Vibrational levels v = 0 to 8 of ³¹P¹⁸O⁻

The ³Σ⁻ state of ³¹P¹⁸O⁻, not rotating and with electron spin ignored, is modelled in cm⁻¹ on the whole line by

H = −5.346 d²/dx² + V, V = 45150y² − 1400y³ + 2700y⁴ − 900y⁵, y = 1 − e⁻ˣ < 1.

Here x = 1.9(r − 1.555) for a bond length r in Å, and the reduced mass 11.384 u gives the kinetic coefficient K = 5.346. V was fitted to CCSD(T)/def2-TZVPPD energies from 1.36 to 1.87 Å (rms error 5 cm⁻¹ about its unrounded minimum) and made to keep a single well outside that range; the rounded numbers define H.

Enclose the eigenvalues E₀ < … < E₈. Could a single Morse curve have these 9 levels? All claims are about this model, not about experiment.

Bounds, including derived ones and any figure marked "at least", are rounded outwards (lower ones down, upper ones up). Unless stated otherwise, widths and differences come from the printed numbers.

A lower bound on E₈ from a trial function needs one on E₉ first. The Morse curve M = 45200(y − 0.001)² − 9 lies under V, since V − M ≈ 8.955 + 90.4y − 50y² − 1400y³ + 2700y⁴ − 900y⁵ is never negative for y ≤ 1 (Sturm's theorem). Its levels, 982.1531(v + ½) − 5.346(v + ½)² − 9, are lower bounds by the min–max principle: E₀ ≥ 480.7, E₁ ≥ 1452.2, E₂ ≥ 2412.9, E₃ ≥ 3363.0, E₄ ≥ 4302.4, E₅ ≥ 5231.1, E₆ ≥ 6149.1, E₇ ≥ 7056.4, E₈ ≥ 7953.0 and E₉ ≥ 8838.9.

As trial functions take φ_v = exp(−(91.63 − v)x − 92.3e⁻ˣ) L_v^(183.26 − 2v)(184.6e⁻ˣ), with L a Laguerre polynomial. They are the eigenfunctions of a Morse curve close to 45544(y − 0.00184)², and their mean energies ε and variances σ² are rational. Kato's inequalities, ε − σ²/(β − ε) ≤ E_v ≤ ε + σ²/(ε − α) for E_(v−1) ≤ α < ε < β ≤ E_(v+1), pass each level's best bound so far to its neighbour. Going down, the first step is 7979.834 − 620.3/(8838.9 − 7979.834) for E₈. Going up from E₀ ≤ 490.27, the first step is 1462.534 + 271.9/972.264 for E₁.

v | ε | σ² | lower | upper
0 | 490.267 | 117.1 | 490.14 | 490.27
1 | 1462.534 | 271.9 | 1462.25 | 1462.82
2 | 2424.535 | 324.2 | 2424.19 | 2424.88
3 | 3376.250 | 312.2 | 3375.91 | 3376.58
4 | 4317.658 | 274.4 | 4317.36 | 4317.95
5 | 5248.740 | 249.1 | 5248.46 | 5249.01
6 | 6169.476 | 274.0 | 6169.17 | 6169.78
7 | 7079.846 | 385.9 | 7079.41 | 7080.28
8 | 7979.834 | 620.3 | 7979.11 | 7980.53

Lehmann's method uses all functions at once: if (H − λ)(H − 8838.9) is negative on a j-dimensional space, at least j levels lie between λ and 8838.9, and as at most 9 lie below that, E_(9−j) > λ. Take exp(−(83.63 + k)x − 92.3e⁻ˣ) for k = 0, …, N − 1, which span φ₀ to φ₈ at N = 9. With Ritz values from above, the widths for some of the levels, in parts per million of the fundamental (972.3 cm⁻¹), are as follows. The first row is the table above, and the others are taken before rounding. Only the first row's time includes optimizing the exponents.

functions | E₀ | E₁ | E₄ | E₆ | E₇ | E₈ | time
one each | 130 | 590 | 610 | 630 | 890 | 1500 | 800 ms
N = 9 | <0.001 | <0.001 | 4.5 | 71 | 170 | 620 | 8 ms
N = 13 | <0.001 | <0.001 | <0.001 | 0.0044 | 0.029 | 0.26 | 10 ms
N = 17 | <0.001 | <0.001 | <0.001 | <0.001 | <0.001 | <0.001 | 20 ms

For v = 3, 4 and 5, ε is provably below E_v (by up to 0.026), so the mean alone would have been a false upper bound. The best of these enclosures for ³¹P¹⁸O⁻, rounded outwards, are:

v | E_v | E_v − 2E_(v−1) + E_(v−2)
0 | [490.15374, 490.15375] | –
1 | [1462.48357, 1462.48358] | –
2 | [2424.52972, 2424.52973] | [−10.28370, −10.28366]
3 | [3376.27034, 3376.27035] | [−10.30555, −10.30551]
4 | [4317.68434, 4317.68435] | [−10.32664, −10.32660]
5 | [5248.75137, 5248.75138] | [−10.34699, −10.34695]
6 | [6169.45178, 6169.45179] | [−10.36664, −10.36660]
7 | [7079.76659, 7079.76660] | [−10.38562, −10.38558]
8 | [7979.67752, 7979.67753] | [−10.40390, −10.40386]

A Morse spectrum has equal second differences, so these levels are not one. Extrapolating it from the lowest three gives 28E₂ − 48E₁ + 21E₀ for v = 8. That lies in [7980.84886, 7980.84983], and is too high by at least 1.1 cm⁻¹.

Gaps and ratios use the printed bounds unless stated. Intermediate decimals and uncertified values are each rounded from full precision.